Three different atoms in a one-dimensional trap

Atoms A, B and C of masses 2, 1 and 1 move on a continuous line, each in a harmonic trap with ħ = ω = 1. Pairs repel by gδ(x − x′), with g(AB) = 3, g(AC) = 10 and g(BC) = 5. E is the lowest level of odd parity of the internal motion, without the centre of mass's ½.

Bounds are rounded outwards (lower ones down, upper ones up). Gaps come from the printed numbers.

In mass-scaled coordinates this is a plane oscillator, where a pair of reduced mass μ makes a δ line of strength γ = g√μ: 3√(2/3) = 2.4495 for AB, 10√(2/3) = 8.1650 for AC and 5√(1/2) = 3.5355 for BC. Each ordering fills a wedge of angle φ, with cos²φ = (2/3) × (2/3)/2² = 1/9 (70.529°) for BAC, cos²φ = (2/3) × (1/2)/1² = 1/3 (54.736°) for ABC and cos²φ = (2/3) × (1/2)/1² = 1/3 (54.736°) for ACB. Free levels are 2, 2, 4, 4, 4, 4, 6, 6, …, and hard cores on all three pairs give 1 + 180°/70.529° in BAC, so 2 ≤ E ≤ 3.553.

In the free states with (1, 0) and (0, 1) quanta along and across AB, √π V = 2.4495 × [[1, 0], [0, 0]] + 8.1650 × [[1/9, 0.3143], [0.3143, 8/9]] + 3.5355 × [[1/3, −0.4714], [−0.4714, 2/3]] ≈ [[4.535, 0.900], [0.900, 9.615]], with eigenvalues 4.380 and 9.770, so first order estimates 2 + 4.380/√π = 4.471, beyond even the hard-core value.

Weinstein weakens each line by letting it act on only n Hermite modes. With G their free resolvent, each negative eigenvalue of 1/γ + G(ε) is a level lifted above ε. Take ε = 3.07 and the mode x exp(−x²/2), which leaves 1.57 for the motion across. On one line G = Γ(−0.535)/2Γ(−0.035) = 0.0610. Between lines whose directions differ by θ, √π G = Σⱼ C(2j, j) 4⁻ʲ cos²ʲ⁻¹θ (cos²θ − 2j sin²θ)/(2j + 2 − ε):
AB and AC, θ = 70.529°: √(1/9) × [−1/1.07 − (5/6)/0.93 − (31/216)/2.93 − (235/11664)/4.93 − 0.00263/6.93 + …], so the whole series gives G = −0.3543
AB and BC, θ = 54.736°: √(1/3) × [−1/1.07 − (1/2)/0.93 − (7/24)/2.93 − (55/432)/4.93 − (175/3456)/6.93 + …], so G = −0.5238
AC and BC, θ = 180° − 54.736°: −√(1/3) × [−1/1.07 − (1/2)/0.93 − (7/24)/2.93 − (55/432)/4.93 − (175/3456)/6.93 + …], so G = 0.5238.
On AB, AC and BC, 1/γ + G = [[0.4082 + 0.0610, −0.3543, −0.5238], [−0.3543, 0.1225 + 0.0610, 0.5238], [−0.5238, 0.5238, 0.2828 + 0.0610]], with eigenvalues −0.280, −0.0050 and 1.28. Of two free levels under 3.07, none can stay, so E ≥ 3.07. At 3.12, [[0.512, −0.356, −0.521], [−0.356, 0.226, 0.521], [−0.521, 0.521, 0.387]] lifts one of two, too few.

Rayleigh–Ritz with polynomials in each wedge's polar coordinates gives upper bounds. Gaps are relative to the shift from 2, about 1.11.
n | trial functions | lower | upper | gap | time
1 | 6 | 3.07 | 3.48 | 37% | 0.13 s
2 | 18 | 3.1052 | 3.1139 | 0.78% | 0.16 s
4 | 60 | 3.10758 | 3.10792 | 0.031% | 0.18 s
8 | 126 | 3.107850 | 3.107898 | 0.0043% | 0.25 s
16 | 270 | 3.1078897 | 3.1078974 | 0.00069% | 0.47 s
32 | 432 | 3.1078959 | 3.1078974 | 0.00014% | 1.1 s
So 3.1078959 ≤ E ≤ 3.1078974. Eight modes give 2.321 without AB (whose trial ⟨V⟩ is 0.315), 2.270 without AC (whose trial ⟨V⟩ is 0.053) and 2.453 without BC (whose trial ⟨V⟩ is 0.035).

The same methods enclose the other low levels of this symmetry.
level | free | bounds (lower at n = 8) | all cores hard
second | 2 | [3.588487, 3.588573] | 1 + 180°/54.736° ≈ 4.289 in ABC
third | 4 | [4.136756, 4.136762] | 1 + 180°/54.736° ≈ 4.289 in ACB
fourth | 4 | [5.02987, 5.03005] | 3 + 180°/70.529° ≈ 5.552 in BAC
fifth | 4 | [5.50219, 5.50258] | 1 + 360°/70.529° ≈ 6.104 in BAC
sixth | 4 | [5.606722, 5.606732] | 3 + 180°/54.736° ≈ 6.289 in ABC

Scaling all couplings:
g(AB), g(AC), g(BC) | lower at n = 16 | upper
0.3, 1, 0.5 | 2.2245051 | 2.2245053
1.5, 5, 2.5 | 2.7925261 | 2.7925298
6, 20, 10 | 3.328103 | 3.328114
30, 100, 50 | 3.510192 | 3.510205